The zero-point energy of springs on a graph of five sites and seven bonds

Each site has a position x and a momentum p = −i∂/∂x. Enclose the lowest eigenvalue E₀ of
  (a) 2H = Σ pᵢ² + 4x₁² + x₂² + x₃² + x₄² + 4x₅² + 4(x₁ − x₂)² + (x₁ − x₃)² + (x₁ − x₄)² + 4(x₂ − x₅)² + 2(x₃ − x₄)² + (x₃ − x₅)² + (x₄ − x₅)²
  (b) 2H = Σ pᵢ² + x₁² + x₂² + 3x₃² + 3x₄² + x₅² + (x₁ − x₂)² + (x₁ − x₃)² + 4(x₁ − x₄)² + (x₂ − x₅)² + (x₃ − x₄)² + 4(x₃ − x₅)² + (x₄ − x₅)²
  (c) 2H = Σ pᵢ² + 2x₁² + 2x₂² + x₃² + x₄² + 2x₅² + 4(x₁ − x₂)² + 3(x₁ − x₃)² + 3(x₁ − x₄)² + 4(x₂ − x₅)² + 3(x₃ − x₄)² + 3(x₃ − x₅)² + 3(x₄ − x₅)²

Bounds are rounded outwards (lower ones down, upper ones up), and the rounded matrix W has its diagonal lowered where the proof needs it. Percentages come from the rounded numbers as printed.

(a) The potential is xᵀKx/2, with K = [[10, −4, −1, −1, 0], [−4, 9, 0, 0, −4], [−1, 0, 5, −2, −1], [−1, 0, −2, 5, −1], [0, −4, −1, −1, 10]]. Dropping the springs gives E₀ ≥ 7/2 = 3.5, and a product of Gaussians gives E₀ ≤ ½Σ√Kᵢᵢ = 3/2 + √5 + √10 ≤ 6.8984. The exact answer is ½ tr √K, so let W be a rounded, symmetric √K. With A = ∇ + Wx and R = K − W², 2H = A†·A + ΣWᵢᵢ + xᵀRx. If R is diagonally dominant then R ⪰ 0, and ½ tr W is a lower bound. The energy of the state exp(−xᵀWx/2) exceeds that by ¼ tr(RW⁻¹), which is at most (tr R)/(4w) if W ⪰ w > 0.

Keeping only the diagonal and the bonds, take W = [[2.9, −0.7, −0.2, −0.2, 0], [−0.7, 2.7, 0, 0, −0.7], [−0.2, 0, 2, −0.5, −0.2], [−0.2, 0, −0.5, 2, −0.2], [0, −0.7, −0.2, −0.2, 2.9]].
Then R = [[1.02, −0.08, −0.12, −0.12, −0.57], [−0.08, 0.73, −0.28, −0.28, −0.08], [−0.12, −0.28, 0.67, −0.08, −0.12], [−0.12, −0.28, −0.08, 0.67, −0.12], [−0.57, −0.08, −0.12, −0.12, 1.02]], whose diagonal dominates by 0.13, 0.01, 0.07, 0.07, 0.13. So E₀ ≥ 6.25. Gershgorin's discs give w = 1.1, and E₀ ≤ 6.25 + 4.11/(4·1.1) = 3161/440 ≤ 7.1841, which does not improve on the earlier upper bound.

Take W = [[3, −0.7, −0.25, −0.25, −0.1], [−0.7, 2.75, −0.05, −0.05, −0.7], [−0.25, −0.05, 2.05, −0.5, −0.25], [−0.25, −0.05, −0.5, 2.05, −0.25], [−0.1, −0.7, −0.25, −0.25, 3]].
Then R = [[0.375, −0.07, 0.0775, 0.0775, −0.015], [−0.07, 0.4525, −0.135, −0.135, −0.07], [0.0775, −0.135, 0.42, −0.0775, 0.0775], [0.0775, −0.135, −0.0775, 0.42, 0.0775], [−0.015, −0.07, 0.0775, 0.0775, 0.375]], whose diagonal dominates by 0.135, 0.0425, 0.0525, 0.0525, 0.135. So E₀ ≥ 6.425. Gershgorin's discs give w = 1, and E₀ ≤ 6.425 + 2.0425/(4·1) ≤ 6.9357, which does not improve on the earlier upper bound.

Hence 6.425 ≤ E₀ ≤ 6.8984, a gap of 14% of the upper bound on what the springs add (6.8984 − 3.5 = 3.3984). Numerically (uncertified) E₀ ≈ 6.6409, so the upper bound has 54% of the slack.

(b) Now K = [[7, −1, −1, −4, 0], [−1, 3, 0, 0, −1], [−1, 0, 9, −1, −4], [−4, 0, −1, 9, −1], [0, −1, −4, −1, 7]]. Without springs, E₀ ≥ 3/2 + √3 ≥ 3.2320, and a product of Gaussians gives E₀ ≤ ½Σ√Kᵢᵢ = 3 + √3/2 + √7 ≤ 6.5118.

Keeping only the diagonal and the bonds, take W = [[2.3, −0.3, −0.2, −0.8, 0], [−0.3, 1.4, 0, 0, −0.3], [−0.2, 0, 2.7, −0.2, −0.8], [−0.8, 0, −0.2, 2.7, −0.2], [0, −0.3, −0.8, −0.2, 2.3]].
Then R = [[0.94, 0.11, −0.16, −0.04, −0.41], [0.11, 0.86, −0.3, −0.3, 0.11], [−0.16, −0.3, 0.99, −0.24, −0.04], [−0.04, −0.3, −0.24, 0.99, −0.16], [−0.41, 0.11, −0.04, −0.16, 0.94]], whose diagonal dominates by 0.22, 0.04, 0.25, 0.25, 0.22. So E₀ ≥ 5.7. Gershgorin's discs give w = 0.8, and E₀ ≤ 5.7 + 4.72/(4·0.8) = 7.175, which does not improve on the earlier upper bound.

Take W = [[2.48, −0.26, −0.24, −0.76, −0.08], [−0.26, 1.68, −0.06, −0.06, −0.26], [−0.24, −0.06, 2.86, −0.24, −0.76], [−0.76, −0.06, −0.24, 2.86, −0.24], [−0.08, −0.26, −0.76, −0.24, 2.48]].
Then R = [[0.1404, 0.0008, 0.0228, −0.034, −0.0356], [0.0008, 0.0352, −0.002, −0.002, 0.0008], [0.0228, −0.002, 0.124, 0.0044, −0.034], [−0.034, −0.002, 0.0044, 0.124, 0.0228], [−0.0356, 0.0008, −0.034, 0.0228, 0.1404]], whose diagonal dominates by 0.0472, 0.0296, 0.0608, 0.0608, 0.0472. So E₀ ≥ 6.18. Gershgorin's discs give w = 1.04, and E₀ ≤ 6.18 + 0.564/(4·1.04) ≤ 6.3156.

Hence 6.18 ≤ E₀ ≤ 6.3156, a gap of 4.4% of the upper bound on what the springs add (6.3156 − 3.232 = 3.0836). Numerically E₀ ≈ 6.2382, so the upper bound has 57% of the slack.

(c) Now K = [[12, −4, −3, −3, 0], [−4, 10, 0, 0, −4], [−3, 0, 10, −3, −3], [−3, 0, −3, 10, −3], [0, −4, −3, −3, 12]]. Without springs, E₀ ≥ 1 + 3√2/2 ≥ 3.1213, and a product of Gaussians gives E₀ ≤ ½Σ√Kᵢᵢ = 2√3 + 3√10/2 ≤ 8.2076.

Keeping only the diagonal and the bonds, take W = [[3, −0.7, −0.6, −0.6, 0], [−0.7, 2.7, 0, 0, −0.7], [−0.6, 0, 2.7, −0.6, −0.6], [−0.6, 0, −0.6, 2.7, −0.6], [0, −0.7, −0.6, −0.6, 3]].
Then R = [[1.79, −0.01, 0.06, 0.06, −1.21], [−0.01, 1.73, −0.84, −0.84, −0.01], [0.06, −0.84, 1.63, −0.48, 0.06], [0.06, −0.84, −0.48, 1.63, 0.06], [−1.21, −0.01, 0.06, 0.06, 1.79]], whose diagonal dominates by 0.45, 0.03, 0.19, 0.19, 0.45. So E₀ ≥ 7.05. Gershgorin's discs give w = 0.9, and E₀ ≤ 7.05 + 8.57/(4·0.9) = 679/72 ≤ 9.4306, which does not improve on the earlier upper bound.

Take W = [[3.28, −0.68, −0.56, −0.56, −0.16], [−0.68, 2.98, −0.14, −0.14, −0.68], [−0.56, −0.14, 2.98, −0.6, −0.56], [−0.56, −0.14, −0.6, 2.98, −0.56], [−0.16, −0.68, −0.56, −0.56, 3.28]].
Then R = [[0.1264, −0.0088, −0.0152, −0.0152, −0.04], [−0.0088, 0.1556, −0.0112, −0.0112, −0.0088], [−0.0152, −0.0112, 0.1128, −0.0708, −0.0152], [−0.0152, −0.0112, −0.0708, 0.1128, −0.0152], [−0.04, −0.0088, −0.0152, −0.0152, 0.1264]], whose diagonal dominates by 0.0472, 0.1156, 0.0004, 0.0004, 0.0472. So E₀ ≥ 7.75. Gershgorin's discs give w = 1.12, and E₀ ≤ 7.75 + 0.634/(4·1.12) ≤ 7.8916.

Hence 7.75 ≤ E₀ ≤ 7.8916, a gap of 3.0% of the upper bound on what the springs add (7.8916 − 3.1213 = 4.7703). Numerically E₀ ≈ 7.8001, so the upper bound has 65% of the slack.